Quantum free energy of two quartic oscillators with a biquadratic coupling at T = 1/3

With ħ and Boltzmann's constant 1, H = (p_x² + p_y²)/2 + V on the whole plane, and V = (1/2)x² + y² + x⁴ + y⁴ + (1/2)x²y². Bound F = −T ln Z, where Z = tr e^(−H/T).

Bounds are rounded outwards (lower ones down, upper ones up), and the gaps between them come from the printed numbers, unless stated otherwise.

Take a Gaussian state centred at 0 with covariances [7/30, 0; 0, 7/30] in position and [13/12, 0; 0, 13/12] in momentum. By Wick, ⟨x⁴⟩ = 49/300, ⟨x²y²⟩ = 49/900, ⟨y⁴⟩ = 49/300, ⟨x²⟩ = 7/30 and ⟨y²⟩ = 7/30, so ⟨H⟩ = 13/12 + 49/300 + 49/1800 + 49/300 + 7/60 + 7/30 = 3217/1800. The covariances' product has eigenvalues (n + ½)² = 91/360, 91/360, and those Bose occupations give the entropy S = Σ[(n + 1)ln(n + 1) − n ln n] ≈ 0.0382. Any state has ⟨H⟩ − TS ≥ F (Gibbs–Bogoliubov), so F ≤ 1.7745.

Oscillator states |n,m⟩ of frequencies 2 and 7/3 have ⟨H⟩ = (3/8)n² + (3/28)nm + (27/98)m² + (47/28)n + (2263/1176)m + 2087/1176, whose lowest values are 1.775, 3.828, 3.974, 6.135, 6.632, 6.725. By Peierls's inequality their Boltzmann factors sum to at most Z, so all those with n, m ≤ 17 together give F ≤ 1.7736.

From below, V = (7/6)x² + (5/3)y² − 2/9 + P with P = (x² − 1/3)² + (y² − 1/3)² + (1/2)(xy)² ≥ 0. Dropping P lowers every level, and leaves a harmonic well with floor −2/9 and ω² = 7/3, 10/3. The floor plus Σ T ln(2 sinh(ω/2T)), about −0.22222 + 0.76034 + 0.91147, gives F ≥ 1.4495.

Golden–Thompson, tr e^(A+B) ≤ tr e^A e^B, puts F above its classical value: Z ≤ (T/2π) ∫e^(−V/T). The first factor is 0.05305, and interval arithmetic puts the integral at most 0.9379, so F ≥ 1.0002.

Jensen's inequality for paths about their centroid (Feynman–Hibbs) smears V with variance 1/(12T) = 1/4 into x⁴ + (1/2)x²y² + y⁴ + (17/8)x² + (21/8)y² + 25/32. The same formula then bounds Z from below, with an integral of at least 0.039228, so F ≤ 2.0583.

Another split, picked for its gap in a larger basis, is V = (19/6)x² + (11/3)y² − 32/9 + P with P = (x² − 4/3)² + (y² − 4/3)² + (1/2)(xy)². Now keep P, and let Π project on the harmonic well's states of few quanta. The levels of ΠHΠ bound F from above. Replacing P by the smaller PΠ(ΠPΠ)⁻¹ΠP (Bazley–Fox) bounds it from below, and changes only finitely many harmonic levels, so the rest sum exactly. Gaps are relative to the estimated mean energy above V's minimum, Δ ≈ 1.77.
quanta | states | F ≥ | F ≤ | gap/Δ | time
1 | 3 | 1.708 | 1.828 | 6.8% | <0.01 s
2 | 6 | 1.7546 | 1.7646 | 0.56% | <0.01 s
4 | 15 | 1.75768 | 1.75810 | 0.024% | <0.01 s
6 | 28 | 1.75774 | 1.75786 | 0.0068% | <0.01 s
8 | 45 | 1.7577670 | 1.7577722 | 0.00029% | 0.02 s
12 | 91 | 1.7577686 | 1.7577689 | 1.7×10⁻⁵% | 0.03 s
With 15 states the first levels lie in [1.7590, 1.7594], [3.72, 3.76], [3.93, 3.96], [5.97, 6.03], [6.18, 6.25], [6.54, 6.60]. With the first split, 45 states would leave an unrounded gap of 0.011% of Δ.

These are the bounds on F over a range of temperatures, with each simple method's parameters chosen anew.
T | harmonic: F ≥ | classical: F ≥ | 91 states | Gaussian: F ≤ | Peierls: F ≤ | Hibbs: F ≤
2/3 | 1.338 | 1.199 | [1.699, 1.700] | 1.722 | 1.720 | 1.757
1/3 | 1.449 | 1.000 | [1.757, 1.758] | 1.775 | 1.774 | 2.059
1/6 | 1.456 | 0.706 | [1.759, 1.760] | 1.776 | 1.774 | 3.322
1/12 | 1.457 | 0.459 | [1.759, 1.760] | 1.776 | 1.774 | 8.638